Density-matrix bounds for fluoroethylene (H₂CCHF) as the C1–C2 bond stretches, (6e, 6o)

The model geometry is planar Cs, with these bond lengths in Å: C1–C2 1.31; C2–F 1.34; C1–H1 1.08; C1–H2 1.07; C2–H3 1.08. Angles: F–C2–C1 122°, H1–C1–C2 121°, H2–C1–C2 121°, H3–C2–C1 126°. Dihedral: H1–C1–C2–F 0°. From there C1–C2 is set to r = 1.1, 1.31, 1.6, 1.9, 2.2, 2.6 and 3.3 Å, the pieces moving rigidly. At each point H is the Coulomb Hamiltonian of 6 electrons in the 6 natural orbitals of a ¹A′ CASSCF/cc-pVDZ solution, with 9 inner orbitals (8 a′, 1 a″) kept full. This finite model is defined by its integrals in double precision, and its lower bounds say nothing about the continuum.

Orbitals at 1.31 Å (Cs labels; main atomic weights):
1 (a′): σ(C1–C2); C2 2p 27%, C1 2s 26%, C1 2p 23%
2 (a′): σ(C1–H1); C1 2p 51%, H1 1s 34%
3 (a″): π(C1–C2); C1 2p 53%, C2 2p 46%
4 (a″): π*(C1–C2); C2 2p 49%, C1 2p 47%
5 (a′): σ*(C1–H1); H1 1s 40%, C1 2s 32%
6 (a′): σ*(C1–C2); C1 2p 39%, C2 2s 23%, C2 2p 14%

E(r) is H's lowest singlet eigenvalue, in millihartree (mEh) from −176.894 hartree. The correlation energy will mean its depth below the restricted Hartree–Fock solution of H that is reached from Φ, the closed-shell determinant of these orbitals with most weight in that state. How do the lower bounds hold up along this path, and do MP2 or coupled cluster fall below them?

Energy bounds are rounded outwards (lower ones down, upper ones up), and MP2, CCSD and CCSD(T) energies towards E. The bounds' gaps, and the percentages that follow, come from the printed numbers.

⟨H⟩ is linear in the one- and two-electron density matrices (the moments), so its minimum under conditions that every state obeys is a lower bound, here certified in interval arithmetic. The minimizing moments are called the optimum. With annihilators a, occupations n = a†a and their total N, ⟨B†B⟩ ≥ 0 for any linear combination B of monomials aa (D), a†a† (Q) or a†a (G). For aaa (T1) or a†aa (T2), the three-electron terms cancel in ⟨B†B + BB†⟩ ≥ 0. The moments are spin-invariant, and obey the sum rules ⟨X(N − 6)⟩ = ⟨XS_z⟩ = 0 for X = 1 or a†a.

Full CI gives the trial state Ψ (¹A′), which is numerically exact, so the gaps below are the lower bounds' own slack.
r | natural occupations | weight of Φ | correlation energy | E ≤
1.1 Å | 1.99 1.98 1.96 0.04 0.02 0.01 | 0.97 | 57.5 | 32.619
1.31 Å | 1.98 1.98 1.93 0.07 0.02 0.02 | 0.95 | 74.0 | −73.995
1.6 Å | 1.98 1.96 1.85 0.15 0.04 0.02 | 0.90 | 103 | −31.095
1.9 Å | 1.98 1.92 1.71 0.29 0.08 0.02 | 0.81 | 142 | 53.474
2.2 Å | 1.98 1.82 1.50 0.50 0.18 0.02 | 0.67 | 184 | 119.722
2.6 Å | 1.98 1.58 1.23 0.77 0.42 0.02 | 0.46 | 203 | 166.678
3.3 Å | 1.98 1.22 1.05 0.95 0.78 0.02 | 0.26 | 208 | 187.372

Lower bounds, with each gap as a share of the correlation energy:
r | DQ | DQG | DQG+T1 | DQG+T1+T2
1.1 Å | −111.1 (250%) | 28.92 (6.4%) | 32.071 (0.95%) | 32.560 (0.10%)
1.31 Å | −265.4 (259%) | −78.65 (6.3%) | −74.921 (1.3%) | −74.120 (0.17%)
1.6 Å | −297 (258%) | −37.95 (6.7%) | −32.799 (1.7%) | −31.434 (0.33%)
1.9 Å | −313 (258%) | 43.84 (6.8%) | 51.00 (1.7%) | 52.773 (0.49%)
2.2 Å | −360 (261%) | 110.08 (5.2%) | 117.18 (1.4%) | 118.873 (0.46%)
2.6 Å | −436 (297%) | 158.30 (4.1%) | 165.005 (0.82%) | 166.231 (0.22%)
3.3 Å | −527 (343%) | 183.71 (1.8%) | 186.879 (0.24%) | 187.304 (0.033%)
mean seconds | 0.08 | 0.1 | 0.3 | 1.1

Next is the DQG optimum, uncertified. An eigenvalue is the least value of a condition's mean square over B with coefficients of norm 1 (– if above −10⁻⁵).
r | DQG gap | largest difference from Ψ's occupations | T1 eigenvalue | T2 eigenvalue | gap closed by T1
1.1 Å | 3.699 | 0.0033 | −0.0022 | −0.0039 | 85%
1.31 Å | 4.655 | 0.0063 | −0.0031 | −0.0049 | 80%
1.6 Å | 6.855 | 0.013 | −0.0057 | −0.0092 | 75%
1.9 Å | 9.634 | 0.0079 | −0.012 | −0.019 | 74%
2.2 Å | 9.642 | 0.023 | −0.014 | −0.024 | 74%
2.6 Å | 8.378 | 0.031 | −0.037 | −0.061 | 80%
3.3 Å | 3.662 | 0.050 | −0.052 | −0.087 | 87%

At 1.31 Å, Ψ has the leading weights |222000⟩ 0.950, |220200⟩ 0.027, |121110⟩ 0.0038 (digits are occupations of that point's natural orbitals, in order). The DQG optimum violates T2, for example on orbitals 1 [σ(C1–C2)], 2 [σ(C1–H1)], 4 [π*(C1–C2)], 5 [σ*(C1–H1)] and 6 [σ*(C1–C2)]. Take B₁ = a†₄↓a₆↑a₁↑ and B₂ = a†₄↓a₅↑a₂↑ (braces are anticommutators).
rounded mean of | Ψ | DQG
{B₁†, B₁} = n₁↑(1−n₄↓)n₆↑ + (1−n₁↑)n₄↓(1−n₆↑) = n₄↓ − n₁↑n₄↓ + n₁↑n₆↑ − n₄↓n₆↑ | 0.0049 | 0.0061
{B₂†, B₂} = n₂↑(1−n₄↓)n₅↑ + (1−n₂↑)n₄↓(1−n₅↑) | 0.0042 | 0.0015
{B₁†, B₂} = [(1−n₄↓) + n₄↓]a†₁↑a†₆↑a₅↑a₂↑ = a†₁↑a†₆↑a₅↑a₂↑ | −0.0041 | −0.0043
In the last column the cross term's size exceeds the Cauchy–Schwarz limit √(0.0061×0.0015) = 0.0030. For B = B₁ + 2B₂, ⟨B†B + BB†⟩ = 0.0061 + 4×0.0015 − 4×0.0043 = −0.0051, against 0.0053 in Ψ. Alone, this 2×2 block gives E ≥ −78.57, closing 1.7% of the gap.

That optimum also violates T1, for example on orbitals 2 [σ(C1–H1)], 5 [σ*(C1–H1)] and 6 [σ*(C1–C2)]. Take B₁ = a₆↓a₆↑a₂↑ and B₂ = a₆↑a₅↓a₂↑.
rounded mean of | Ψ | DQG
{B₁†, B₁} = n₂↑n₆↑n₆↓ + (1−n₂↑)(1−n₆↑)(1−n₆↓) = 1 − n₂↑ − n₆↑ − n₆↓ + n₂↑n₆↑ + n₂↑n₆↓ + n₆↑n₆↓ | 0.0047 | 0.0033
{B₂†, B₂} = n₂↑n₅↓n₆↑ + (1−n₂↑)(1−n₅↓)(1−n₆↑) | 0.0018 | 0.0009
{B₁†, B₂} = −[n₂↑n₆↑ − (1−n₂↑)(1−n₆↑)]a†₆↓a₅↓ = (1 − n₂↑ − n₆↑)a†₆↓a₅↓ | 0.0026 | 0.0027
In the last column the cross term's size exceeds the Cauchy–Schwarz limit √(0.0033×0.0009) = 0.0017. For B = B₁ − B₂, ⟨B†B + BB†⟩ = 0.0033 + 0.0009 − 2×0.0027 = −0.0012, against 0.0013 in Ψ. Alone, this 2×2 block gives E ≥ −78.59, closing 1.3% of the gap.

At 2.2 Å, where the DQG gap is largest in mEh, Ψ has the leading weights |222000⟩ 0.674, |220200⟩ 0.195, |211110⟩ 0.060. The DQG optimum violates T1, for example on orbitals 2 [σ(C1–C2)], 3 [π(C1–C2)], 4 [π*(C1–C2)] and 5 [σ*(C1–C2)]. Take B₁ = a₅↑a₄↓a₃↑ and B₂ = a₅↓a₅↑a₂↑.
rounded mean of | Ψ | DQG
{B₁†, B₁} = n₃↑n₄↓n₅↑ + (1−n₃↑)(1−n₄↓)(1−n₅↑) = 1 − n₃↑ − n₄↓ − n₅↑ + n₃↑n₄↓ + n₃↑n₅↑ + n₄↓n₅↑ | 0.027 | 0.030
{B₂†, B₂} = n₂↑n₅↑n₅↓ + (1−n₂↑)(1−n₅↑)(1−n₅↓) | 0.002 | 0.000
{B₁†, B₂} = −[n₅↑ + (1−n₅↑)]a†₃↑a†₄↓a₅↓a₂↑ = −a†₃↑a†₄↓a₅↓a₂↑ | 0.006 | 0.013
In the last column B₂ has a mean square of about zero, which by Cauchy–Schwarz leaves no room for such a cross term. For B = B₁ − 2B₂, ⟨B†B + BB†⟩ = 0.030 + 4×0.000 − 4×0.013 = −0.022, against 0.011 in Ψ. Alone, this 2×2 block gives E ≥ 110.70, closing 6.4% of the gap.

That optimum also violates T2, for example on orbitals 2 [σ(C1–C2)], 3 [π(C1–C2)], 4 [π*(C1–C2)] and 5 [σ*(C1–C2)]. Take B₁ = a†₅↓a₅↑a₄↑ and B₂ = a†₃↓a₅↑a₂↑.
rounded mean of | Ψ | DQG
{B₁†, B₁} = n₄↑n₅↑(1−n₅↓) + (1−n₄↑)(1−n₅↑)n₅↓ = n₅↓ + n₄↑n₅↑ − n₄↑n₅↓ − n₅↑n₅↓ | 0.002 | 0.000
{B₂†, B₂} = n₂↑(1−n₃↓)n₅↑ + (1−n₂↑)n₃↓(1−n₅↑) | 0.002 | −0.002
{B₁†, B₂} = [n₅↑ + (1−n₅↑)]a†₃↓a†₄↑a₅↓a₂↑ = a†₃↓a†₄↑a₅↓a₂↑ | −0.001 | 0.006
The last column's −0.002 for B₂ is already impossible, and the cross term makes it worse. For B = B₁ − B₂, ⟨B†B + BB†⟩ = 0.000 − 0.002 − 2×0.006 = −0.014, against 0.006 in Ψ. Alone, this 2×2 block gives E ≥ 110.57, closing 5.1% of the gap.

At 3.3 Å, Ψ has the leading weights |222000⟩ 0.262, |211110⟩ 0.228, |220200⟩ 0.226. The DQG optimum violates T1, for example on orbitals 2 [σ(C1–C2)], 3 [π(C1–C2)], 4 [π*(C1–C2)] and 5 [σ*(C1–C2)]. Take B₁ = a₅↑a₃↓a₃↑ and B₂ = a₄↑a₃↑a₂↓.
rounded mean of | Ψ | DQG
{B₁†, B₁} = n₃↑n₃↓n₅↑ + (1−n₃↑)(1−n₃↓)(1−n₅↑) = 1 − n₃↑ − n₃↓ − n₅↑ + n₃↑n₃↓ + n₃↑n₅↑ + n₃↓n₅↑ | 0.372 | 0.466
{B₂†, B₂} = n₂↓n₃↑n₄↑ + (1−n₂↓)(1−n₃↑)(1−n₄↑) | 0.154 | 0.028
{B₁†, B₂} = −[n₃↑ + (1−n₃↑)]a†₃↓a†₅↑a₄↑a₂↓ = −a†₃↓a†₅↑a₄↑a₂↓ | 0.238 | 0.174
In the last column the cross term's size exceeds the Cauchy–Schwarz limit √(0.466×0.028) = 0.114. For B = B₁ − 2B₂, ⟨B†B + BB†⟩ = 0.466 + 4×0.028 − 4×0.174 = −0.118, against 0.036 in Ψ. Alone, this 2×2 block gives E ≥ 183.95, closing 6.6% of the gap.

MP2, CCSD (iterated from the CISD amplitudes) and CCSD(T) are floating-point values for the same H, on the restricted Hartree–Fock solution that Φ relaxes to. A value below a lower bound is marked with the first rung that shows it. A – means that the method was not run, the reference being too poor, or did not converge. Unmarked values lie above E.
r | HOMO–LUMO gap (hartree) | MP2 | CCSD | CCSD(T)
1.1 Å | 0.90 | 46.3 | 32.733 | 32.686
1.31 Å | 0.69 | −56.3 | −73.74 | −73.805
1.6 Å | 0.50 | −6.7 | −30.23 | −30.39
1.9 Å | 0.38 | 87.0 | 55.9 | 54.96
2.2 Å | 0.32 | 205.6 | 128.2 | 102.4 < DQG
2.6 Å | 0.32 | 344.7 | – | –
3.3 Å | 0.34 | 377.4 | – | –
CCSD(T) is below this H's exact energy at 2.2 Å, by at least 118.873 − 102.4 = 16.473 mEh (9.0% of the correlation energy).

One point's lower bound and another's upper bound enclose E(3.3 Å) − E(1.31 Å), which the trial energies put at 261.367.
conditions | at least | at most | width over that
DQG | 183.71 − (−73.995) = 257.705 | 187.372 − (−78.65) = 266.022 | 3.2%
DQG+T1 | 186.879 − (−73.995) = 260.874 | 187.372 − (−74.921) = 262.293 | 0.54%
DQG+T1+T2 | 187.304 − (−73.995) = 261.299 | 187.372 − (−74.120) = 261.492 | 0.074%
DQG proves that 1.31 Å is the lowest of these points in this orbital space, whereas DQ cannot rule out 1.1 Å, 1.6 Å, 1.9 Å, 2.2 Å, 2.6 Å or 3.3 Å.